Rydberg blockade on an 8-site fragment of the body-centred cubic lattice, at detuning Δ = 0

Among 8 atoms, the blockaded pairs are 1–4, 1–5, 1–6, 1–7, 2–6, 3–7, 4–8, 5–8, 6–8, 7–8. No such pair may be doubly excited. In units of half the Rabi frequency, H = −Σ σˣᵢ − Δk on the allowed configurations, where k counts excited atoms and Δ = 0. Bound the lowest energy E₀.

Bounds, including those on Hψ/ψ, ⟨k⟩ and the cliques' levels, are rounded outwards (lower ones down, upper ones up). Widths come from the printed bounds.

Keeping the blockade only inside the cliques {1,5}, {2,6}, {3,7}, {4,8} enlarges the space, which can only lower the energy. Each clique is then a superatom whose drive grows as √size, with lowest level −√2 > −1.415, so E₀ ≥ −4×1.415 = −5.66.

Off-diagonal elements are ≤ 0, so E₀ ≥ min Hψ/ψ for any ψ > 0 (Barta). The N(k) configurations with k excitations leave at most F(k) atoms free to be excited. Take ψ = 0.71ᵏ. Then Hψ/ψ (last column) is lowest for an excited set that leaves the most free:
k | N | such a set | its free atoms | F | −k/0.71 − 0.71F ≥
0 | 1 | {} | {1…8} | 8 | −5.68
1 | 8 | {2} | {1,3,4,5,7,8} | 6 | −5.67
2 | 18 | {2,3} | {1,4,5,8} | 4 | −5.66
3 | 16 | {2,4,5} | {3,7} | 2 | −5.65
4 | 5 | {1,2,3,8} | {} | 0 | −5.64
So this ψ gives E₀ ≥ −5.68. From above, ψ = 0.7ᵏ weights the rows by N×0.49ᵏ ≈ 1, 3.92, 4.32, 1.88, 0.288. The unrounded weights give ⟨k⟩ ≥ 1.696, so E₀ ≤ −(2/0.7)⟨k⟩ ≤ −4.84.

Now let ψ be any function of k. Barta gives E₀ ≥ −5.66 if every ratio r(k) = ψ(k+1)/ψ(k) has F(k)r(k) ≤ 5.66 − k/r(k−1). Rounding each down:
  r(0) = 5.66/8 → 0.707
  r(1) = (5.66 − 1/0.707)/6 → 0.707
  r(2) = (5.66 − 2/0.707)/4 → 0.707
  r(3) = (5.66 − 3/0.707)/2 → 0.708
and finally 5.66 − 4/0.708 ≈ 0.010 ≥ 0. This is a tridiagonal eigenproblem with squared off-diagonals (k+1)F(k) = 8, 12, 12, 8. Rayleigh's upper bound replaces F(k) by its mean (k+1)N(k+1)/N(k), giving 8, 2²×18/8 ≈ 9.00, 3²×16/18 ≈ 8.00, 4²×5/16 ≈ 5.00.

Barta's and Rayleigh's bounds, each optimized separately, with parameters counted after symmetry and widths relative to the 4.9865 that driving provably gains:
  ψ(k), from the two tridiagonal eigenvalues (4 parameters): [−5.6569, −4.8700], 16%
  a factor per excited atom (4 parameters): [−5.6569, −4.9645], 14%
  × a function of k (7 parameters): [−5.4087, −4.9685], 8.8%
  × a factor per free atom (10 parameters): [−5.0769, −4.9856], 1.8%
  × second-neighbour pair factors (14 parameters): [−5.0233, −4.9863], 0.74%
  eigenvector (all 48 configurations): [−4.9866, −4.9865]

Eigenvectors also give E₀ ≥ −4.5525 at Δ = −0.25 and −5.4758 at 0.25. By concavity in Δ, the ground state's ⟨k⟩ lies between 4(4.9865 − 4.5525) = 1.736 and 4(5.4758 − 4.9865) = 1.9572.